CH₃⁸⁺ as a regular tetrahedron: a lower bound from the local energy of a combination of Slater functions

An electron moves around these fixed nuclei, with positions (x, y, z) in bohr:
  1: charge 6 at (0.005, 0, 0.004)
  2: charge 1 at (−0.295, 0.3, −0.42)
  3: charge 1 at (−0.295, −0.3, −0.42)
  4: charge 1 at (−0.595, 0, 0.004)
E is the ground-state energy. In atomic units, without the constant repulsion between the nuclei, H = −∇²/2 + V, where V is the sum over the nuclei of −(charge)/(distance from the nucleus). Write Δ for ∇².
A variational calculation with many Gaussians gives E ≈ −23.063 (computed). The task is to prove a lower bound without a basis set.

Terms that are alike share a coefficient, and are written as sums:
  Σ is over all the nuclei
  Σ_A is over nucleus 1
  Σ_B is over nuclei 2, 3 and 4
  Σ_K is over the pairs (1, 2), (1, 3) and (1, 4), 0.60 apart
  Σ_L is over the pairs (2, 3), (2, 4) and (3, 4), 0.60 apart
  Σ_T is over the triples (1, 2, 3), (1, 2, 4) and (1, 3, 4)
Inside a sum, a, b and d are the electron's distances from the first, second and third nucleus. So |∇a| = 1 and Δa = 2/a, and c = ∇a·∇b is the cosine of the angle between the directions to the two nuclei. Also r² = x² + y² + z².

For a positive function P, which may have cusps but no kink across a surface, the local energy of φ = P is
  W = Hφ/φ = V − ΔP/(2P).
For any state ψ, integration by parts gives ⟨ψ|H − W|ψ⟩ = ∫|∇ψ − ψ∇φ/φ|²/2 ≥ 0, so E ≥ inf W (Barta's inequality). If P is a linear combination of fixed functions, W ≥ a given bound is one linear constraint on the coefficients for each point, so the best bound comes from linear programs, and needs no integrals. Only a few constraints are active. Adding a multiple of f to P changes W at the rate ((V − W)f − Δf/2)/P. The sum of these rates, weighted by the active constraints' Lagrange multipliers, is the rate at which the best bound starts to change, so it gives the coefficient's sign. The exception is an f that outgrows P far away, as a negative coefficient would then make P negative. Limits are for ε → 0⁺. Where W diverges, the constraint is that its leading coefficient is not negative, and the rates are those of that coefficient. The rates use the printed coefficients. Multipliers and optimized values are only computed. The multipliers add up to 1, apart from those where W diverges, and negligible ones are left out. “Proved” means that P > 0 and W ≥ the bound were verified for all configurations by interval arithmetic on boxes, with 1/r as a coordinate far away, and with each pole bounded through its coefficient. Proved bounds are rounded down, and the gaps and their percentages come from the bounds and E as printed.

Far away, W tends to −k²/2 if P falls off as exp(−kr), so the bound can only approach E if k ≤ √(−2E) ≈ 6.79. Start with equal orbitals on all the nuclei, P = Σ(exp(−6.2a)). At a nucleus, W has a pole with coefficient 6.2/P minus the charge. For one nucleus of each kind:
  nucleus 1: P ≈ 1.073, coefficient −0.222
  nucleus 2: P ≈ 1.073, coefficient 4.778
A negative pole leaves W unbounded below, so this gives no bound.

Each new term comes from a scan of simple ones, with exponents and constants sized from the variational calculation. Every candidate in turn is added, with all the coefficients roughly optimized, and is set aside if that fails or makes them very large. One of the rest is picked by how close its bound comes to the computed E, with a penalty for a long formula. The other candidates shown are sampled afterwards, favouring those that gain, but leaving out any that beat it or nearly tie. Pairs of the candidates shown are tried too, though some may be skipped. A pair is kept only if it looks clearly better than those tried that include the term picked and have no tiny coefficient. The search also tries dropping a term that it added earlier. These tries are reported only when they are adopted.

Round 1. About 80 candidates are tried for a term βf, including these:
  f = Σ_K(exp(−6.2a)/(0.5 + b)), Δf = Σ_K((−12.4/(a(0.5 + b)) + 38.44/(0.5 + b) − 2/(b(0.5 + b)²) + 12.4c/(0.5 + b)² + 2/(0.5 + b)³) exp(−6.2a)).
  f = Σ_A(exp(−6.2a)), Δf = Σ_A((38.44 − 12.4/a) exp(−6.2a)).
  f = Σ_B(exp(−6.2a)), Δf = Σ_B((38.44 − 12.4/a) exp(−6.2a)).
  f = Σ_A(exp(−6.2a)/(0.5 + a)), Δf = Σ_A((−12.4/(a(0.5 + a)) + 38.44/(0.5 + a) − 2/(a(0.5 + a)²) + 12.4/(0.5 + a)² + 2/(0.5 + a)³) exp(−6.2a)).
  f = Σ_L(ab exp(−5a − 5b)), Δf = Σ_L((2a/b + 2b/a − 10a(2 + c) − 10b(2 + c) + 2c + 50ab(1 + c)) exp(−5a − 5b)).
With all the coefficients optimized again:
  f | best β | bound
  Σ_K(exp(−6.2a)/(0.5 + b)) | 0.81 | −25.6
  Σ_A(exp(−6.2a)) | 17 | −26.8
  Σ_B(exp(−6.2a)) | −0.94 | −26.8
  Σ_A(exp(−6.2a)/(0.5 + a)) | 1.7 | −30.5
  Σ_L(ab exp(−5a − 5b)) | −15 | −37.9
Keep Σ_K(exp(−6.2a)/(0.5 + b)), so that P = Σ(exp(−6.2a)) + β Σ_K(exp(−6.2a)/(0.5 + b)).
With β = 0.8, E ≥ −25.6 is proved, which leaves a gap of 2.5 to the computed E.
At the optimum, the active constraint is:
  (1) (0.09, 0, 0.06), 0.10 from nucleus 1: multiplier 1

Round 2. About 80 candidates are tried for a term γf, including these:
  f = Σ_L(exp(−3.1a − 6.2b) + exp(−6.2a − 3.1b)), Δf = Σ_L((−6.2/a − 12.4/b + 9.61(5 + 4c)) exp(−3.1a − 6.2b) + (−12.4/a − 6.2/b + 9.61(5 + 4c)) exp(−6.2a − 3.1b)).
  f = Σ_L(ab exp(−5a − 5b)).
  f = Σ_L((a − b) exp(−6.2a) + (b − a) exp(−6.2b)), Δf = Σ_L((2/a − 12.4(a − b)/a − 2/b + 12.4(c − 1) + 38.44(a − b)) exp(−6.2a) + (−2/a + 2/b − 12.4(b − a)/b + 12.4(c − 1) + 38.44(b − a)) exp(−6.2b)).
  f = Σ_K(exp(−6.2a)/(0.2 + b)), Δf = Σ_K((−12.4/(a(0.2 + b)) + 38.44/(0.2 + b) − 2/(b(0.2 + b)²) + 12.4c/(0.2 + b)² + 2/(0.2 + b)³) exp(−6.2a)).
  f = Σ_L(ab exp(−3.1a − 3.1b)), Δf = Σ_L((2a/b + 2b/a − 6.2a(2 + c) − 6.2b(2 + c) + 2c + 19.22ab(1 + c)) exp(−3.1a − 3.1b)). It outgrows P far away, so γ ≥ 0.
  f = Σ_K((b² − a²) exp(−10b)), Δf = Σ_K((20a²/b − 60b − 100a² + 40ac + 100b²) exp(−10b)).
With all the coefficients optimized again:
  f | rate at (1) | best γ | bound
  Σ_L(exp(−3.1a − 6.2b) + exp(−6.2a − 3.1b)) | −0.37 | −0.17 | −25.52
  Σ_L(ab exp(−5a − 5b)) | −0.041 | −2.1 | −25.51
  Σ_L((a − b) exp(−6.2a) + (b − a) exp(−6.2b)) | 0.12 | 0.62 | −25.50
  Σ_K(exp(−6.2a)/(0.2 + b)) | −1.9 | −3.4 | −24.74
  Σ_L(ab exp(−3.1a − 3.1b)) | −0.43 | no gain (meaning under about 1% of what is left to gain)
  Σ_K((b² − a²) exp(−10b)) | −0.041 | no gain
Keep Σ_K(exp(−6.2a)/(0.2 + b)), so that P = Σ(exp(−6.2a)) + β Σ_K(exp(−6.2a)/(0.5 + b)) + γ Σ_K(exp(−6.2a)/(0.2 + b)).
With γ = −3 and β = 8.6, E ≥ −24.76 is proved, which leaves a gap of 1.7.
At the optimum, the active constraint is:
  (1) (−0.34, 0, −0.24), 0.35 from nuclei 2, 3 and 4: multiplier 1

Round 3. So far k = 6.2. Try other values in P = Σ(exp(−ka)) + β Σ_K(exp(−ka)/(0.5 + b)) + γ Σ_K(exp(−ka)/(0.2 + b)), optimizing the coefficients for each:
  k = 4.8: no bound
  k = 5.4: no bound
  k = 5.9: no bound
  k = 6.2: −24.74
  k = 6.3: set aside (meaning that the optimization failed, or made a coefficient far larger)
  k = 6.7: set aside
So k stays at 6.2.

Round 4. About 80 candidates are tried for a term δf, including these:
  f = Σ_K((a − b)² exp(−3.1a − 3.1b)), Δf = Σ_K((4(a − b)/a − 6.2(a − b)²/a − 4(a − b)/b − 6.2(a − b)²/b + 4(1 − c) + 19.22(1 + c)(a − b)²) exp(−3.1a − 3.1b)).
  f = Σ_L((a − b) exp(−6.2a) + (b − a) exp(−6.2b)).
  f = Σ_K((a + b)² exp(−3.1a − 3.1b)), Δf = Σ_K((4(a + b)/a − 6.2(a + b)²/a + 4(a + b)/b − 6.2(a + b)²/b + 4(1 + c) − 24.8(1 + c)(a + b) + 19.22(1 + c)(a + b)²) exp(−3.1a − 3.1b)). It outgrows P far away, so δ ≥ 0.
One more from the sample is left out, because its weighted sum of rates is unreliable.
With all the coefficients optimized again:
  f | rate at (1) | best δ | bound
  Σ_K((a − b)² exp(−3.1a − 3.1b)) | −0.43 | −5.0 | −24.10
  Σ_L((a − b) exp(−6.2a) + (b − a) exp(−6.2b)) | 4.2 | 0.55 | −24.32
  Σ_K((a + b)² exp(−3.1a − 3.1b)) | 0.82 | 0.29 | −24.67
Keep Σ_K((a − b)² exp(−3.1a − 3.1b)), so that P = Σ(exp(−6.2a)) + β Σ_K(exp(−6.2a)/(0.5 + b)) + γ Σ_K(exp(−6.2a)/(0.2 + b)) + δ Σ_K((a − b)² exp(−3.1a − 3.1b)).
With δ = −5, γ = −3.4 and β = 7.05, E ≥ −24.11 is proved, which leaves a gap of 1.0.
At the optimum, the active constraints are:
  (1) (0.24, 0, 0.17), 0.29 from nucleus 1: multiplier 0.73
  (2) (−0.12, 0, −0.08), 0.15 from nucleus 1: multiplier 0.17
  (3) (−0.18, 0.19, −0.26), 0.23 from nucleus 2: multiplier 0.1

Round 5. About 70 candidates are tried for a term ηf, including these:
  f = Σ_K(exp(−3.1a − 3.1b)/(a + b)), Δf = Σ_K((−6.2/(a(a + b)) − 6.2/(b(a + b)) + 19.22(1 + c)/(a + b) − 2/(a(a + b)²) − 2/(b(a + b)²) + 12.4(1 + c)/(a + b)² + 4(1 + c)/(a + b)³) exp(−3.1a − 3.1b)).
  f = Σ_A(exp(−6.2a)).
  f = Σ_T((a + b + d) exp(−2.1a − 2.1b − 2.1d)).
  f = Σ_K(b² exp(−6.2a)), Δf = Σ_K((6 − 12.4b²/a + 38.44b² − 24.8bc) exp(−6.2a)). It outgrows P far away, so η ≥ 0.
With all the coefficients optimized again:
  f | rates at (1), (2), (3) | weighted sum | best η | bound
  Σ_K(exp(−3.1a − 3.1b)/(a + b)) | −1.0, 2.6, 8.5 | 0.56 | 3.3 | −23.58
  Σ_A(exp(−6.2a)) | 0.33, 0.0038, −0.28 | 0.21 | 11 | −23.57
  Σ_T((a + b + d) exp(−2.1a − 2.1b − 2.1d)) | −0.030, −1.0, 2.6 | 0.068 | no gain
  Σ_K(b² exp(−6.2a)) | 3.9, −2.9, −1.2 | 2.2 | 0.57 | −23.75
Keep Σ_A(exp(−6.2a)), so that P = Σ(exp(−6.2a)) + β Σ_K(exp(−6.2a)/(0.5 + b)) + γ Σ_K(exp(−6.2a)/(0.2 + b)) + δ Σ_K((a − b)² exp(−3.1a − 3.1b)) + η Σ_A(exp(−6.2a)).
With η = 10, δ = −8, γ = −2 and β = 5, E ≥ −23.58 is proved, which leaves a gap of 0.52.
At the optimum, the active constraints are:
  (1) (0.11, 0, −0.2), 0.23 from nucleus 1: multiplier 0.94
  (2) (−0.23, 0.21, −0.31), 0.16 from nucleus 2: multiplier 0.06

Round 6. About 70 candidates are tried for a term ζf, including these:
  f = Σ_K(ab exp(−5a − 5b)), Δf = Σ_K((2a/b + 2b/a − 10a(2 + c) − 10b(2 + c) + 2c + 50ab(1 + c)) exp(−5a − 5b)).
  f = Σ_L(exp(−5a − 5b)), Δf = Σ_L((−10/a − 10/b + 50 + 50c) exp(−5a − 5b)).
  f = Σ_L(exp(−10a − 10b)), Δf = Σ_L((−20/a − 20/b + 200 + 200c) exp(−10a − 10b)).
  f = Σ_K(exp(−3.1a − 3.1b)/(a + b)).
  f = Σ_K(exp(−3.1a − 6.2b)), Δf = Σ_K((−6.2/a − 12.4/b + 9.61(5 + 4c)) exp(−3.1a − 6.2b)).
  f = Σ_A(a³ exp(−6.2a)), Δf = Σ_A((12a − 49.6a² + 38.44a³) exp(−6.2a)). It outgrows P far away, so ζ ≥ 0.
With all the coefficients optimized again:
  f | rates at (1), (2) | weighted sum | best ζ | bound
  Σ_K(ab exp(−5a − 5b)) | 0.0097, 0.041 | 0.012 | 62 | −23.27
  Σ_L(exp(−5a − 5b)) | −0.051, 1.1 | 0.018 | no gain
  Σ_L(exp(−10a − 10b)) | −0.00065, 0.027 | 0.0010 | no gain
  Σ_K(exp(−3.1a − 3.1b)/(a + b)) | −0.25, 6.9 | 0.18 | 2.9 | −23.36
  Σ_K(exp(−3.1a − 6.2b)) | −0.083, 2.6 | 0.078 | 1.3 | −23.49
  Σ_A(a³ exp(−6.2a)) | −0.024, 0.023 | −0.021 | no gain
Keep Σ_K(ab exp(−5a − 5b)), so that P = Σ(exp(−6.2a)) + β Σ_K(exp(−6.2a)/(0.5 + b)) + γ Σ_K(exp(−6.2a)/(0.2 + b)) + δ Σ_K((a − b)² exp(−3.1a − 3.1b)) + η Σ_A(exp(−6.2a)) + ζ Σ_K(ab exp(−5a − 5b)).
With ζ = 62, η = 24, δ = −1, γ = −1.2 and β = 5.97, E ≥ −23.28 is proved, which leaves a gap of 0.22.

In all, P = Σ(exp(−6.2a)) + 5.97 Σ_K(exp(−6.2a)/(0.5 + b)) − 1.2 Σ_K(exp(−6.2a)/(0.2 + b)) − Σ_K((a − b)² exp(−3.1a − 3.1b)) + 24 Σ_A(exp(−6.2a)) + 62 Σ_K(ab exp(−5a − 5b))
gives E ≥ −23.28. The gap is 0.94% of the binding energy, −E.